A local energy with a node for a linear-plus-quadratic potential in three dimensions

(a) A particle in three dimensions has H = −∇² + V with V = r²/2 + r/4 (ħ²/2m = 1). E₀ < E₁ < … are its levels among radial states. Bound the excited level E₁.
(b) As in (a), with V = 2r² + r/4.

Bounds are rounded outwards (lower ones down, upper ones up). Gaps and percentages come from the rounded numbers as printed.

(a) Here ∇²ψ = ψ″ + 2ψ′/r, with weight r².

Let ξ = P exp(−∫W dr) have one node. States that vanish at ξ's node form a subspace of codimension one, on which Barta's argument works on each side, so E₁ ≥ inf U with U = Hξ/ξ = V + div W − W² + (2WP′ − ∇²P)/P and div W = W′ + 2W/r. W is chosen to cancel the pole, and primes mean d/dr.

Take P = r − 5/4 and W = 16r/25. Then
  2WP′ − ∇²P = 32r/25 − 2/r = (32/25 + 8/(5r))(r − 5/4)
  V + div W − W² = 113r²/1250 + r/4 + 48/25
  U = 113r²/1250 + r/4 + 16/5 + 8/(5r)
  r(U − 359/75) = 113r³/1250 + r²/4 − 119r/75 + 8/5 = (r − 5/3)²(113r/1250 + 827/1500) + 37/540 ≥ 0
so E₁ ≥ 359/75 > 4.78.

Take P = r − 5/4 and W = 7r/10 − 3/40. Then
  2WP′ − ∇²P = 7r/5 − 3/20 − 2/r = (7/5 + 8/(5r))(r − 5/4)
  V + div W − W² = r²/100 + 71r/200 + 3351/1600 − 3/(20r)
  U = r²/100 + 71r/200 + 5591/1600 + 29/(20r)
  r(U − 49/10) = r³/100 + 71r²/200 − 2249r/1600 + 29/20 = (r − 2)²(r/100 + 29/80) + 13r²/400 + 7r/1600 ≥ 0
so E₁ ≥ 49/10 = 4.9.

Upper bound. The eigenvalues of H on any two-dimensional subspace, its Ritz values, lie above E₀ and E₁ in turn. Take φ = r^(3/2) e^(−2r) and the orthogonal χ = (r − 3/2)φ. Matrix elements are taken as (g, Hh) = ∫(g′h′ + Vgh). Averaging over the normalized φ², ⟨rⁿ⁺¹⟩/⟨rⁿ⟩ = (n + 6)/4, so ⟨1/r²⟩ = 4/5, ⟨1/r⟩ = 4/5, ⟨r⟩ = 3/2, ⟨r²⟩ = 21/8, ⟨r³⟩ = 21/4 and ⟨r⁴⟩ = 189/16. Then
  (φ, Hφ) = ⟨r²/2 + r/4 + 4 − 6/r + 9/(4r²)⟩ = 21/16 + 3/8 + 4 − 24/5 + 9/5 = 43/16
  (φ, Hχ) = ⟨r³/2 − r²/2 + 29r/8 − 14 + 51/(4r) − 27/(8r²)⟩ = 21/8 − 21/16 + 87/16 − 14 + 51/5 − 27/10 = 1/4
  (χ, Hχ) = ⟨r⁴/2 − 5r³/4 + 35r²/8 − 343r/16 + 157/4 − 99/(4r) + 81/(16r²)⟩ = 189/32 − 105/16 + 735/64 − 1029/32 + 157/4 − 99/5 + 81/20 = 139/64
  ‖χ‖² = ⟨r² − 3r + 9/4⟩ = 21/8 − 9/2 + 9/4 = 3/8
The Ritz values solve (E − 43/16)(E − 139/24) = 1/6, so E₀ ≤ 407/96 − √((149/96)² + 1/6) < 2.64 and E₁ ≤ 407/96 + √((149/96)² + 1/6) < 5.85.

So 4.90 ≤ E₁ ≤ 5.85, a gap of 32% of the spacing E₁ − E₀ (3.00). Numerically (uncertified) E₁ ≈ 5.447. On the same scale the lower bounds 4.78 and 4.90 miss it by 22% and 18%, and the upper by 13%.

(b) Take P = r − 7/8 and W = 64r/49. Then
  2WP′ − ∇²P = 128r/49 − 2/r = (128/49 + 16/(7r))(r − 7/8)
  V + div W − W² = 706r²/2401 + r/4 + 192/49
  U = 706r²/2401 + r/4 + 320/49 + 16/(7r)
  r(U − 181/20) = 706r³/2401 + r²/4 − 2469r/980 + 16/7 = (r − 7/5)²(706r/2401 + 27737/27440) + (1/16)(r − 11/5)² + 47r/4900 + 1/500 ≥ 0
so E₁ ≥ 181/20 = 9.05.

Take P = r − 1 and W = 7r/5 − 2/5. Then
  2WP′ − ∇²P = 14r/5 − 4/5 − 2/r = (14/5 + 2/r)(r − 1)
  V + div W − W² = r²/25 + 137r/100 + 101/25 − 4/(5r)
  U = r²/25 + 137r/100 + 171/25 + 6/(5r)
  r(U − 47/5) = r³/25 + 137r²/100 − 64r/25 + 6/5 = (r − 1)²(r/25 + 1) + (9/20)(r − 2/3)² ≥ 0
so E₁ ≥ 47/5 = 9.4.

Upper bound. Take φ = r^(3/2) e^(−3r) and the orthogonal χ = (r − 1)φ. Averaging over the normalized φ², ⟨rⁿ⁺¹⟩/⟨rⁿ⟩ = (n + 6)/6, so ⟨1/r²⟩ = 9/5, ⟨1/r⟩ = 6/5, ⟨r⟩ = 1, ⟨r²⟩ = 7/6, ⟨r³⟩ = 14/9 and ⟨r⁴⟩ = 7/3. Then
  (φ, Hφ) = ⟨2r² + r/4 + 9 − 9/r + 9/(4r²)⟩ = 7/3 + 1/4 + 9 − 54/5 + 81/20 = 29/6
  (φ, Hχ) = ⟨2r³ − 7r²/4 + 35r/4 − 21 + 51/(4r) − 9/(4r²)⟩ = 28/9 − 49/24 + 35/4 − 21 + 153/10 − 81/20 = 5/72
  (χ, Hχ) = ⟨2r⁴ − 15r³/4 + 21r²/2 − 131r/4 + 157/4 − 33/(2r) + 9/(4r²)⟩ = 14/3 − 35/6 + 49/4 − 131/4 + 157/4 − 99/5 + 81/20 = 11/6
  ‖χ‖² = ⟨r² − 2r + 1⟩ = 7/6 − 2 + 1 = 1/6
The Ritz values solve (E − 29/6)(E − 11) = 25/864, so E₀ ≤ 95/12 − √((37/12)² + 25/864) < 4.83 and E₁ ≤ 95/12 + √((37/12)² + 25/864) < 11.01.

So 9.40 ≤ E₁ ≤ 11.01, a gap of 28% of the spacing E₁ − E₀ (5.78). Numerically (uncertified) E₁ ≈ 10.254. On the same scale the lower bounds 9.05 and 9.40 miss it by 21% and 15%, and the upper by 13%.